Barta bounds for the even (0,1) level of charges 3 and −1 in a plane at R = 1.5

An electron in ℝ² has H = −½Δ − 3/r_A + 1/r_B in atomic units, with A and B fixed 1.5 apart. With ξ = (r_A+r_B)/1.5 and η = (r_B−r_A)/1.5, the even (0,1) state is f(ξ)g(η), where f has no node and g has one node. We enclose its energy E without any integral.

Bounds are rounded outwards (lower ones down, upper ones up). Gaps come from the printed bounds.

For E = −(8/9)p², 2r_Ar_B(H−E) acts on fg as the sum of
X = −(ξ²−1)∂² − ξ∂ + p²(ξ²−1) − 3ξ and Y = −(1−η²)∂² + η∂ + p²(1−η²) − 6η.
X's lowest eigenvalue α and Y's second β grow with p and cancel at this level, so α + β ≥ 0 at some p proves E ≥ −(8/9)p². Barta's inequality, applied between the nodes, keeps them within the ranges of Xf/f and Yg/g for trial functions with the right numbers of nodes. These ratios have poles unless Xf and Yg vanish at the nodes.

From below, take p = 1.0475, t = (ξ−1)/(ξ+1) in [0,1), and f = (ξ+1)^(0.932) e^(−1.0475ξ)h(t). Then Xf/f has the term (2.095×1.432 − 3)ξ ≥ 0.00004, and the rest is −2.4185 − 0.4026t − [t(1−t)²h″ + (0.5 − 4.326t − 0.364t²)h′]/h. Put h = exp(∫v dt) with v = 0.0923. That makes the rest
−2.4647 − 0.0119t + 0.0506t² − 0.0085t³,
whose turning and end values are −2.4647 at t = 0, −2.4654 at 0.12 and −2.4344 at 1. Adding the ξ term's 0.00004, α ≥ −2.466.
Put g = (η−0.8553)exp(∫v dη) with v = ℓ + (η−0.8553)(−0.3444 + 0.2219η − 0.1368η²), where ℓ ≈ 1.5930 has the least degree that makes Yg vanish at 0.8553. Then Yg/g = 1.0973 − 6η − 1.0973η² − (1−η²)(3.0286 − 1.3388η + 1.1543η² − 0.8785η³ + 0.2610η⁴ − 0.0927η⁵ + 0.0187η⁶) + η(1.8875 − 0.5342η + 0.3389η² − 0.1368η³) − (−4.4137 − 2.7421η + 0.4152η² − 0.4438η³ + 0.2736η⁴), the last bracket coming from differentiating the factor (η−0.8553). That is
2.4824 − 0.0316η − 0.1724η² + 0.3224η³ + 0.4829η⁴ − 0.7858η⁵ + 0.2423η⁶ − 0.0927η⁷ + 0.0187η⁸,
whose turning and end values are 3.6416 at η = −1, 2.4682 at −0.42, 2.4837 at −0.08, 2.4676 at 0.36, 2.4998 at 0.82 and 2.4663 at 1. So β ≥ 2.466, α + β ≥ 0, and E ≥ −(8/9)(1.0475)² ≥ −0.976. Here and below, coefficients are shown rounded, but each step and value uses the exact ones.

From above, take p = 0.95, and f = (ξ+1)^(1.07) e^(−0.95ξ)h(t). Then Xf/f has the term (1.9×1.57 − 3)ξ ≤ −0.017, and the rest is −2.568 − 0.610t − [t(1−t)²h″ + (0.5 − 3.66t − 0.64t²)h′]/h. Put h = exp(∫v dt) with v = 0.15. That makes the rest
−2.643 − 0.083t + 0.141t² − 0.023t³,
whose turning and end values are −2.643 at t = 0, −2.656 at 0.32 and −2.608 at 1. Adding the ξ term's −0.017, α ≤ −2.62.
Put g = (η−0.85)exp(∫v dη) with v = ℓ + (η−0.85)(−0.47 + 0.47η − 0.39η²), where ℓ ≈ 1.532 has the least degree that makes Yg vanish at 0.85. Then Yg/g = 0.903 − 6η − 0.903η² − (1−η²)(2.859 − 1.755η + 2.681η² − 2.900η³ + 1.321η⁴ − 0.625η⁵ + 0.152η⁶) + η(1.931 − 0.870η + 0.802η² − 0.39η³) − (−4.544 − 2.123η + 0.16η² − 0.94η³ + 0.78η⁴)
= 2.587 − 0.191η − 1.754η² + 2.886η³ + 0.191η⁴ − 2.275η⁵ + 1.169η⁶ − 0.625η⁷ + 0.152η⁸,
whose turning and end values are 2.549 at η = −1, 1.420 at −0.78, 2.592 at −0.05 and 2.140 at 1. So β ≤ 2.60, α + β ≤ −0.02, and E ≤ −(8/9)(0.95)² ≤ −0.802.

At p = 1.0475, α's floor −2.466 becomes −2.83 without the coefficient 0.0923. At p = 1.0475, β's floor 2.466 becomes 0.23 with the node 0.8553 at 0.8053, −0.97 with the node 0.8553 at 0.9053, 1.93 without the coefficient −0.3444, 2.28 without the coefficient 0.2219 and 2.40 without the coefficient −0.1368. Without (ξ+1)^(0.932), Xf/f would fall like −1.9525ξ and give no bound.

Tuning p, the nodes and the polynomials in the two exponents, of the listed degrees in t and η, gives these bounds on E. It starts from a fit to the finite-difference results below. The slack is how far the floors lie under α and β at the true p.
degrees | lower | upper | gap/(−E) | slack under α, β | time
0, 1 | −1.29 | −0.10 | 124% | 0.4, 0.5 | 50 ms
0, 2 | −1.17 | −0.43 | 77% | 0.4, 0.2 | 60 ms
1, 3 | −0.997 | −0.806 | 20% | 0.0008, 0.07 | 70 ms
1, 4 | −0.975 | −0.891 | 8.8% | 0.0008, 0.03 | 70 ms
2, 5 | −0.968 | −0.937 | 3.2% | 6×10⁻⁵, 0.02 | 0.1 s
3, 7 | −0.9607 | −0.9539 | 0.71% | <10⁻⁶, 0.005 | 0.1 s
4, 9 | −0.9589 | −0.9571 | 0.19% | <10⁻⁶, 0.001 | 0.1 s

Finite differences, uncertified, give E ≈ −0.958078 and α = −β ≈ −2.483, with g vanishing at η ≈ 0.855.